Two equal rooms joined by two doors

The hard box 0 < x < 12, 0 < y < 12 has a thin hard wall at x = 6, open for 0 < y < 3 and 8 < y < 12. Bound the lowest levels of the continuum −∇².

Bounds, including those on the lowest level's shift, are rounded outwards (lower ones down, upper ones up). Gaps and the shift come from the printed numbers.

Without the wall, the first levels are π²/72 = 0.1371 and 5π²/144 = 0.342695. With the doors shut, the first is 5π²/144 = 0.342695. At energy E, the mode sin qy with q = mπ/12 has κ = √(q² − E), and with unit value at the wall and zero at both ends, its slope drops there by D = 2κ coth 6κ.

Weinstein's method lowers the levels by relaxing ψ = 0 on the wall to the single condition ∫gψ dy = 0. Take g = 4 on (3, 3.25), 3 on (3.25, 7.75) and 12 on (7.75, 8), so that G = ∫g sin qy dy = [4 cos(3q) − cos(13q/4) + 9 cos(31q/4) − 12 cos(8q)]/q. At E = 0.301:

m | κ | D | G | G²/D ≤
1 | 0.48214i | −3.796 | 15.9988 | −67.42
2 | 0.16384i | 0.2183 | 1.2446 | 7.10
3 | 0.5620 | 1.127 | −6.583 | 38.46
4 | 0.8920 | 1.784 | 0.608 | 0.21
5 | 1.1885 | 2.377 | −2.4085 | 2.45
6 | 1.472 | 2.944 | −2.590 | 2.28
7 | 1.7485 | 3.497 | 3.980 | 4.53
8 | 2.0213 | 4.043 | 0.640 | 0.11
9 | 2.2914 | 4.583 | −0.799 | 0.14
10 | 2.560 | 5.120 | 2.973 | 1.73

The later terms add at most 9.90, for a total of at most −0.51. A negative total means that the constraint removes the one level below E, so λ₁ ≥ 0.301. From above, let ψ solve −∇²ψ = Eψ in each room. Across the doors it is piecewise linear, with 0 at the ends and 2 at 1.5, 2 at 2.5, 5 at 8.5 and 6 at 10. Its transform is F = [4/3 sin(3q/2) + 4 sin(5q/2) − 4 sin(3q) − 10 sin(8q) + 28/3 sin(17q/2) + 11/3 sin(10q)]/q². At E = 0.307:

m | κ | D | F | F²D ≤
1 | 0.488325i | −4.5455 | 10.1340 | −466.8
2 | 0.1812i | 0.1903 | −9.936 | 18.8
3 | 0.5566 | 1.116 | 15.137 | 255.8
4 | 0.8886 | 1.777 | −3.498 | 21.8
5 | 1.186 | 2.372 | 2.789 | 18.5
6 | 1.470 | 2.940 | 3.532 | 36.7
7 | 1.747 | 3.494 | −2.949 | 30.4
8 | 2.020 | 4.040 | 0.066 | 0.1
9 | 2.290 | 4.580 | 0.016 | 0.1
10 | 2.5587 | 5.117 | −1.723 | 15.2

The later terms add at most 67.1, for a total of at most −2.3. This has the sign of ∫|∇ψ|² − Eψ², so λ₁ ≤ 0.307. With several functions of each kind the sums become matrices, whose negative eigenvalues count the levels. The first row below starts afresh, with a constant g on each piece of wall and a single hat function in each door, and later rows subdivide these, most finely near the wall's tips. Levels that the first row already fixes to within 0.05% are left out.

functions g, ψ | λ₁ | λ₃ | λ₅ | λ₁'s gap/shift | time
1, 2 | 0.286 to 0.317 | 0.361 to 0.477 | 0.685 to 0.768 | 80% | 90 ms
6, 6 | 0.3027 to 0.3058 | 0.4533 to 0.4604 | 0.740 to 0.753 | 8.0% | 0.1 s
12, 14 | 0.30360 to 0.30427 | 0.4562 to 0.4577 | 0.7452 to 0.7473 | 1.7% | 0.2 s
24, 29 | 0.303864 to 0.303938 | 0.4568 to 0.4570 | 0.7459 to 0.7463 | 0.19% | 0.2 s

The shift of λ₁ from the shut room is 0.03875 to 0.03884, and the table divides by the first. This shift is also the splitting from the lowest odd state, since that ignores the doors.